The order of the low levels of LiHe₂⁵⁺ (line, R = 1 bohr)

Two electrons move in the continuum around fixed nuclei: He(1), Li and He(2) lie on a line in that order, with spacing R, where R = 1. In atomic units Ĥ = h₁ + h₂ + 1/r₁₂, with h = −∇²/2 − 2/r_He(1) − 3/r_Li − 2/r_He(2). Energies omit the nuclear repulsion, 2·6/1 + 4/2 = 14. The point group is D∞h, of whose rotations about the z axis only multiples of 45° are used to sort the states. Levels are numbered 1¹Σg⁺, 2¹Σg⁺, … in each sector. How much of their order can be proved?

Bounds are rounded outwards (lower ones down, upper ones up). Gaps come from the printed numbers.

The states of h below −1.2 are counted by the eigenvalues above 1 of its Birman–Schwinger kernel. Expanding that in 1950 Sturmians, with a bound on the rest, shows that eigenvalue number 31 is at most 0.971, so there are only 30: 6×σg + 4×σu + 4×πu + 2×πg + 2×δg + δu + φu. Gaussian orbitals |i⟩ approximate those, and 2×σu + 3×σg + 2×πu + πg + δg more allow for correlation. Bounds on their residuals prove h ≥ Σ eᵢ|i⟩⟨i| − 1.2(1 − P), where P projects on all 43. These are the main ones used below, with their radius about the centre of charge, their mean inverse distance from each kind of centre (which shows where they sit) and their e:

orbital | √⟨r²⟩ | ⟨1/r_He(1)⟩ | ⟨1/r_Li⟩ | e
1σg | 0.583 | 1.05 | 2.95 | −8.563
1σu | 1.09 | 1.46 | 1.10 | −5.751
2σg | 1.25 | 1.36 | 1.36 | −4.696
1πu | 1.21 | 0.78 | 1.07 | −3.948
3σg | 1.7 | 0.72 | 0.79 | −3.012
1πg | 1.7 | 0.70 | 0.69 | −2.647
2σu | 2.2 | 0.63 | 0.63 | −2.467
1δg | 2.0 | 0.53 | 0.61 | −2.259
4σg | 2.6 | 0.54 | 0.63 | −2.108
2πu | 2.5 | 0.47 | 0.59 | −2.062

Without repulsion a configuration has its bare energy, the sum of its e. A state with an electron outside P is only known to lie above −8.563 − 1.2 = −9.763, a ceiling on every bound from these orbitals. Bazley's projection restores part of the repulsion: by Cauchy–Schwarz, 1/r₁₂ is at least the operator that is (Q r₁₂ Q)⁻¹ on a set Q of configurations and 0 elsewhere, so that replacement lowers every level. Here Q holds all 1849 products, and the true Ĥ in the same space gives upper bounds (64 s). Each gap is relative to the level's distance below the one-electron ion at −8.560.

level | leading configuration (uncertified) | its bare energy | lower | upper | gap
1¹Σg⁺ | (1σg)² 97% | −8.563 − 8.563 = −17.126 | −15.533 | −15.418 | 1.7%
1³Σu⁺ | 1σg 1σu 99% | −8.563 − 5.751 = −14.314 | −13.443 | −13.430 | 0.27%
1¹Σu⁺ | 1σg 1σu 98% | −8.563 − 5.751 = −14.314 | −13.200 | −13.154 | 1.0%
1³Σg⁺ | 1σg 2σg 99% | −8.563 − 4.696 = −13.259 | −12.417 | −12.401 | 0.42%
2¹Σg⁺ | 1σg 2σg 93% | −8.563 − 4.696 = −13.259 | −12.182 | −12.094 | 2.5%
1³Πu | 1σg 1πu 98% | −8.563 − 3.948 = −12.511 | −11.660 | −11.643 | 0.55%
1¹Πu | 1σg 1πu 96% | −8.563 − 3.948 = −12.511 | −11.536 | −11.496 | 1.4%
2³Σg⁺ | 1σg 3σg 97% | −8.563 − 3.012 = −11.575 | −10.910 | −10.897 | 0.56%
3¹Σg⁺ | 1σg 3σg 91% | −8.563 − 3.012 = −11.575 | −10.894 | −10.873 | 0.91%
1³Πg | 1σg 1πg 97% | −8.563 − 2.647 = −11.210 | −10.581 | −10.564 | 0.85%
1¹Πg | 1σg 1πg 96% | −8.563 − 2.647 = −11.210 | −10.574 | −10.553 | 1.1%
4¹Σg⁺ | (1σu)² 86% | −5.751 − 5.751 = −11.502 | −10.538 | −10.492 | 2.4%
2³Σu⁺ | 1σg 2σu 96% | −8.563 − 2.467 = −11.030 | −10.505 | −10.492 | 0.67%
2¹Σu⁺ | 1σg 2σu 93% | −8.563 − 2.467 = −11.030 | −10.467 | −10.440 | 1.4%
1³Δg | 1σg 1δg 96% | −8.563 − 2.259 = −10.822 | −10.268 | −10.251 | 1.0%
1¹Δg | 1σg 1δg 96% | −8.563 − 2.259 = −10.822 | −10.264 | −10.246 | 1.1%
3³Σg⁺ | 1σg 4σg 95% | −8.563 − 2.108 = −10.671 | −10.207 | −10.191 | 0.98%
5¹Σg⁺ | 1σg 4σg 86% | −8.563 − 2.108 = −10.671 | −10.155 | −10.110 | 2.9%
2³Πu | 1σg 2πu 94% | −8.563 − 2.062 = −10.625 | −10.139 | −10.124 | 0.96%
2¹Πu | 1σg 2πu 88% | −8.563 − 2.062 = −10.625 | −10.102 | −10.074 | 1.8%

The same calculation puts every other level at −9.850 or above, so exactly 7·1 + 4·2 + 5·3 + 4·6 = 54 states lie lower, counting each level's spin and spatial degeneracy. The proved order is 1¹Σg⁺ < 1³Σu⁺ < 1¹Σu⁺ < 1³Σg⁺ < 2¹Σg⁺ < 1³Πu < 1¹Πu < 2³Σg⁺ < 3¹Σg⁺ < {1³Πg, 1¹Πg} < {4¹Σg⁺, 2³Σu⁺} < 2¹Σu⁺ < {1³Δg, 1¹Δg} < 3³Σg⁺ < {5¹Σg⁺, 2³Πu} < 2¹Πu, with overlapping enclosures in braces. Repulsion puts 1¹Πg below 4¹Σg⁺, although 1σg 1πg starts 0.292 above (1σu)².

Separate Temple–Lehmann bounds with correlated Gaussians narrow 1¹Σg⁺ to [−15.42575319, −15.42574658], 1³Σu⁺ to [−13.4311259, −13.4311108], 1¹Σu⁺ to [−13.1580933, −13.1580752] and 2¹Σg⁺ to [−12.10376, −12.10351].

Where one configuration makes up at least half of both a triplet and a singlet of the same symmetry, the best of these enclosures test Hund's rule. The means are those of the pure configuration in each spin:

configuration | levels | ⟨r₁₂⟩ | ⟨1/r₁₂⟩ | singlet − triplet | lower level
1σg 1σu | 1³Σu⁺, 1¹Σu⁺ | 1.27, 1.03 | 0.905, 1.23 | [0.2730175, 0.2730507] | triplet
1σg 2σg | 1³Σg⁺, 2¹Σg⁺ | 1.30, 1.23 | 0.875, 1.23 | [0.29724, 0.31349] | triplet
1σg 1πu | 1³Πu, 1¹Πu | 1.31, 1.17 | 0.901, 1.11 | [0.107, 0.164] | triplet
1σg 3σg | 2³Σg⁺, 3¹Σg⁺ | 1.65, 1.63 | 0.705, 0.772 | [0.003, 0.037] | triplet
1σg 1πg | 1³Πg, 1¹Πg | 1.72, 1.71 | 0.675, 0.703 | [−0.010, 0.028] | undecided
1σg 2σu | 2³Σu⁺, 2¹Σu⁺ | 2.15, 2.13 | 0.566, 0.642 | [0.025, 0.065] | triplet
1σg 1δg | 1³Δg, 1¹Δg | 1.93, 1.93 | 0.600, 0.613 | [−0.013, 0.022] | undecided
1σg 4σg | 3³Σg⁺, 5¹Σg⁺ | 2.50, 2.49 | 0.492, 0.566 | [0.036, 0.097] | triplet
1σg 2πu | 2³Πu, 2¹Πu | 2.41, 2.39 | 0.523, 0.588 | [0.022, 0.065] | triplet